Exactly solvable pieces for the spin-1/2 Heisenberg model on a partly bond-decorated martini lattice, J = (1, 3/4)

Spins 1/2 sit on the infinite martini lattice with an extra site on each bond of one kind. Its 2D cell has seven sites (A1 to A3, B, C1 to C3), and B(0,−1) is B shifted by (0,−1) cells. Each cell's nine bonds form two symmetry classes:
class 1, J₁ = 1: A1–C1, A1–C2, A2–C1, A2–C3, A3–C2, A3–C3 (making hexagons)
class 2, J₂ = 3/4: A1–B(0,−1), A2–B, A3–B(−1,0) (original bonds, making three-arm stars)
H = Σ J Sᵢ·Sⱼ counts each bond once, with ħ = 1. Bound the ground-state energy per site, e.

Decimal bounds are rounded outwards (lower ones down, upper ones up). Gaps and percentages come from the printed numbers.

Let cₖ be the mean of ⟨S·S⟩ over class k. The classes have 6/7 and 3/7 bonds per site, so e = (6/7)c₁ + (9/28)c₂. An operator inequality on a small piece, averaged over its symmetry copies, constrains c₁ and c₂ in any state. Minimizing e under such constraints gives a lower bound. A piece's sites are numbered as listed, and a sum of spins shares its letter with its quantum number.

Single bonds allow −3/4 ≤ c₁, c₂ ≤ 1/4, so e ≥ −99/112, with the optimum c = (−3/4, −3/4).

Stars.
(a) On the two-arm star {A1, C1, C2}, K = S₂+S₃ and T = S₁+K give S₁·K = (1/2)T(T+1) − (1/2)K(K+1) − 3/8, with minimum −1 at (K, T) = (1, 1/2) (next 0 at (0, 1/2), then 1/2 at (1, 3/2)). Its two bonds of class 1 give 2c₁ ≥ −1, which the last optimum's −3/2 violates.
(b) On the three-arm star {A1, C1, C2, B(0,−1)}, K = S₂+S₃+S₄ and T = S₁+K give S₁·K = (1/2)T(T+1) − (1/2)K(K+1) − 3/8, with minimum −5/4 at (K, T) = (3/2, 1) (next −3/4 at (1/2, 0), then 1/4 at (1/2, 1)). Its bonds 1–2, 1–3 (class 1) and 1–4 (class 2) give 2c₁ + c₂ ≥ −5/4, which the last optimum's −9/4 violates.
By (a) and (b), e = (3/28)(2c₁) + (9/28)(2c₁ + c₂) ≥ −3/28 − 45/112 = −57/112, now at c = (−1/2, −1/4).

Trial states give upper bounds.
Put B, C1, C2 and C3 down and A1, A2 and A3 up in every cell. Then 6 of 6 and 3 of 3 bonds are antiparallel, so c = (−1/4, −1/4) and e ≤ −33/112 < −0.2946.
On each antiparallel bond, with i up and j down, now apply exp(−2iθ SˣᵢSʸⱼ), and write s = sin θ, u = cos θ. These gates commute, and a partner of spin S shortens a site's mean spin by u^(2S). Summing 2S over a site's partners gives m = 3 (A1, A2, A3, B) and 2 (C1, C2, C3). With g = uᵐ⁻¹, a gated bond's ⟨S·S⟩ is multiplied by gᵢgⱼ + s(gᵢ + gⱼ):
  c₁ = −(1/4)u³ − (1/4)su − (1/4)su²
  c₂ = −(1/4)u⁴ − (1/2)su²
At s = 0.41, c ≈ (−0.3684, −0.3436) and e ≤ −0.4262.
Or isolate the bond {A1, C1}, the bond {A2, B} and the two-arm star {A3, C2, C3}, repeated in every cell. Rotation-averaged ground states make all other bonds vanish. On {A3, C2, C3}, the levels are those of (a). So e ≤ (−3/4 − 9/16 − 1)/7 = −37/112 < −0.3303.

Each row keeps the pieces above it, except in the last column. Gaps run from the exact fractions above to the −0.4262 of the gated state, relative to its magnitude.
pieces added | inequalities kept for these pieces (the strongest for each left side) | e ≥ | gap | e ≥ from these and single bonds
single bonds | 4 | −0.8840 | 107% | −0.8840
stars | 4 | −0.5090 | 19% | −0.5090
Of the inequalities kept in all rows together, two aren't printed above, as no bound in the table needs them.

So −0.5090 ≤ e ≤ −0.4262. The gated state leaves slack 0.2632 in (a) and 0.1696 in (b). Multiplied by 3/28 and 9/28, that is 34% and 66% of the gap of 0.0828. With e ≤ −0.4262, the inequalities above force −0.500 ≤ c₁ ≤ −0.215; c₂ ≤ 0.008.

Varying J₂ alone also uses:
  3c₂ ≥ −5/4, from equal weights on the three-arm star {B, A2, A1(0,1), A3(1,0)}
The bound is then a broken line:
J₂ | optimal c | e ≥
0 to 1 | (−1/2, −1/4) | −3/7 − (3/28)J₂
1 to 2 | (−5/12, −5/12) | −5/14 − (5/28)J₂